Certified correlations of the spin-(1, ½) XXZ comb with single-ion anisotropy and rhombic anisotropy

Each cell n ∈ ℤ has spins aₙ and bₙ of lengths 1 and ½ (ħ = 1), and

H = Σₙ [aˣₙaˣₙ₊₁ + aʸₙaʸₙ₊₁ − 0.5 (aᶻₙaᶻₙ₊₁ + aᶻₙbᶻₙ) + aˣₙbˣₙ + aʸₙbʸₙ − (aᶻₙ)² − [(aˣₙ)² − (aʸₙ)²]].

Bound the mean of O = aᶻₙbᶻₙ, averaged over n, in every ground state, and then other correlations.

Bounds, including those on probabilities, are rounded outwards (lower ones down, upper ones up). Widths and probabilities come from the printed bounds.

The spectrum of O runs from −0.5 to 0.5. A matrix-product state of bond dimension χ = 32 has energy at most U = −2.7038 per cell. A ground state of H is a trial state for H + tΣₙO, so if that operator's energy is at least L(t), then t⟨O⟩ ≥ L(t) − U.

For t = 0.5, that operator is the sum of the translates of

K = aˣ₁aˣ₂ + aʸ₁aʸ₂ − 0.5 aᶻ₁aᶻ₂ + aˣ₁bˣ₁ + aʸ₁bʸ₁ − 0.1 (aᶻ₁)² − 0.9 (aᶻ₂)² − 1.1 [(aˣ₁)² − (aʸ₁)²] + 0.1 [(aˣ₂)² − (aʸ₂)²].

The sectors of K begin at −2.7421 for even parity under Π(−1)^(s − m) and −2.7421 for odd. So ⟨O⟩ ≥ (−2.743 + 2.7038)/0.5 ≥ −0.079.

For t = −0.5, take

K = aˣ₁aˣ₂ + aʸ₁aʸ₂ − 0.5 aᶻ₁aᶻ₂ + aˣ₁bˣ₁ + aʸ₁bʸ₁ − aᶻ₁bᶻ₁ − 0.25 (aᶻ₁)² − 0.75 (aᶻ₂)² − [(aˣ₁)² − (aʸ₁)²].

The sectors of K begin at −2.737 for even parity and −2.737 for odd. So ⟨O⟩ ≤ (−2.737 + 2.7038)/(−0.5) ≤ 0.067.

Averaged over translations, any state's density matrix on the consecutive sites a₁, b₁, a₂, b₂, a₃, b₃ (written a₁…b₃) has equal marginals on its first and last four spins. Minimizing the energy over all such matrices, at round values of t picked with hindsight from the optimization below, gives:

t | L(t) | ⟨O⟩
−0.5 | −2.713 | ≤ 0.019
−0.2 | −2.7045 | ≤ 0.004
−0.1 | −2.7042 | ≤ 0.004
0.1 | −2.7070 | ≥ −0.032
0.2 | −2.7101 | ≥ −0.032
0.5 | −2.726 | ≥ −0.045

With t optimized for each side, and shown rounded, the interval closes as follows. Each row rests on separate certificates, which are not printed. Widths are fractions of the operator's spectral range.

best cluster tried of each length, by L(0) | L(0) | best t (lower, upper) | ⟨O⟩ | width | time
a₁b₁a₂ | −2.720 | 0.46, −0.41 | −0.075 to 0.065 | 14% | 0.06 s
a₁…b₂ | −2.719 | 0.453, −0.40 | −0.071 to 0.064 | 14% | 0.09 s
a₁…a₃ | −2.7051 | 0.146, −0.12 | −0.031 to 0.004 | 3.5% | 0.3 s
a₁…b₃ | −2.7051 | 0.147, −0.14 | −0.031 to 0.003 | 3.4% | 1 s

Without any U, a₁…b₃ allows −0.5 to 0.5; with U = −2.6983 (χ = 1), −0.053 to 0.026; with U = −2.7022 (χ = 2), −0.040 to 0.012.

The same method bounds other means. The last two columns, from the density matrix that gives L(0) and from the trial state, are uncertified.

operator | spectral range | proved on a₁…b₃ | width | at L(0) | trial state
aˣₙaˣₙ₊₁ + aʸₙaʸₙ₊₁ | 2.828 | −0.862 to −0.799 | 2.2% | −0.831 | −0.834
aᶻₙaᶻₙ₊₁ | 2 | −0.012 to 0.038 | 2.5% | 0.013 | 0.010
aˣₙbˣₙ + aʸₙbʸₙ | 1.414 | −0.476 to −0.445 | 2.2% | −0.461 | −0.465
aᶻₙbᶻₙ | 1 | −0.031 to 0.003 | 3.4% | −0.014 | −0.015
(aᶻₙ)² | 1 | 0.690 to 0.725 | 3.5% | 0.707 | 0.704
(aˣₙ)² − (aʸₙ)² | 2 | 0.689 to 0.724 | 1.8% | 0.706 | 0.703
aˣₙbˣₙ | 1 | −0.461 to −0.441 | 2.0% | −0.451 | −0.455
aʸₙbʸₙ | 1 | −0.020 to 0.002 | 2.2% | −0.009 | −0.010
bˣₙaˣₙ₊₁ | 1 | 0.440 to 0.460 | 2.0% | 0.451 | 0.454

These averages over n have consequences. The spin aₙ has z component 0 with mean probability 27.5 to 31.0%. The signs of ⟨aᶻₙaᶻₙ₊₁⟩, ⟨aᶻₙbᶻₙ⟩ and ⟨aʸₙbʸₙ⟩ stay open.